Diffusion coefficient of an exclusion process with neighbour-dependent hopping

Each site of an infinite chain is empty (0) or holds a particle (1). Strings of adjacent sites change at these rates:
0101 ⇌ 0011: 1 both ways
1100 ⇌ 1010: 4 both ways
In equilibrium the sites are independent, and 0, 1 have probabilities 1/4, 3/4. Particles are conserved, so there is no gap: if nothing else is conserved, hydrodynamics predicts that a wave of small wave number k relaxes at the rate Dk². Bound the Green–Kubo coefficient D.

Bounds are rounded outwards (lower ones down, upper ones up). Percentages come from the printed bounds, and the one after “at least” is rounded down.

The density is 3/4, and the particle number's variance per site is χ = 3/16. By the Varadhan–Spohn formula, Dχ is the infimum of ΣPc(d + δG)². The sum is over the forward moves, of probability P, rate c and particle displacement d, and δG is the change in any weighted count G of local patterns. G = 0 gives Dχ ≤ (9/256) + (9/256)(4) = 45/256, so D ≤ 15/16.

Upper bounds. Let N count a pattern, with * for any site. Scaling one count optimally removes b²/A, where b = ΣPc·d·δG and A = ΣPc·δG². For G = N(11), the flux Pc splits by (d, δG) as (1, −1): 9/64, (1, 1): 9/256. The best distinct gains from a pattern of up to 4 sites that contains no 0, alone or less its mirror image:
G | b | A | D ≤
N(11) | −27/256 | 45/256 | 0.6000
N(1*1) | 27/256 | 495/2048 | 0.6921
N(111) | −81/1024 | 135/1024 | 0.6844
N(11*1) | 135/4096 | 351/8192 | 0.8023
N(1111) | −243/4096 | 405/4096 | 0.7477
N(1*11) − N(11*1) | −135/2048 | 0.07828 | 0.6415
Together, N(11), N(1*11) − N(11*1) and N(1*1) have A = [[5760,1296,−5760], [1296,2565,−648], [−5760,−648,7920]]/32768 and b = (−27/256, −135/2048, 27/256). The weights −A⁻¹b = (69/275, 256/385, −0.199) remove b·A⁻¹b, and give D ≤ 0.4504.

Lower bounds. Take other reversible rates a, of either sign, on the same moves, such that forward minus backward rates in a window equal h(window less its last site) − h(window less its first). Then ΣPa·δG = 0 for every G, and Cauchy–Schwarz gives Dχ ≥ (ΣPad)²/Σ(Pa²/c).
With each rule padded to 8 sites, take a = −1 for 00010100→00001100, −1 for 01010100→01001100, −1 for 10010100→10001100, 1 for 11010101→11001101, 1 for 11010110→11001110, 1 for 11010111→11001111, −1 for 00110000→00101000, −1 for 00110001→00101001, −1 for 00110010→00101010, 1 for 01110011→01101011, 1 for 10110011→10101011, 1 for 11110011→11101011, and otherwise 0. Then h = −[***11**] + [***11*1] + [***111*] − [***1111] + [**1*1**] − [**1*1*1] − [**1*11*] + [**1*111] − [**11***] + [**11*1*] + [**111**] − [**1111*] − [*1*1*1*] + [*1*1*11] + [*1*11**] − [*1*11*1] − [*11**11] − [*11*1**] + [*11*1*1] + [*11*11*] + [*111***] − [*1111**] − [1*1*1**] + [1*1*11*] + [1*11***] − [1*11*1*] − [11**11*] + [11*1*1*] + [111*1**] − [1111***], where brackets test a pattern. So Dχ ≥ (9/256)²/(3195/131072), and D ≥ 96/355.

Optimizing over all patterns, or all such rates, within a window:
sites | independent choices of a | D ≥ | D ≤ | seconds
2 | – | – | 0.6000 | <0.01
3 | – | – | 0.6000 | <0.01
4 | 0 | none | 0.4106 | <0.01
5 | – | – | 0.4106 | <0.01
6 | 0 | none | 0.3891 | 0.02
7 | – | – | 0.3834 | 0.08
8 | 1 | 0.2704 | 0.3705 | 0.4
10 | 3 | 0.2704 | – | 0.9

So 96/355 ≤ D ≤ 0.3705, a width of 27% of the upper bound. The uncorrelated estimate G = 0 is too high by at least 153%. With the same rates at other densities (a on 8 sites, G on 7):
density | bound from G = 0 | D ≥ | D ≤
1/4 | 0.9375 | 0.2704 | 0.3834
1/2 | 1.250 | none | 0.4119
9/10 | 0.4500 | 0.2293 | 0.2377
27/28 | 0.1722 | 0.1023 | 0.1028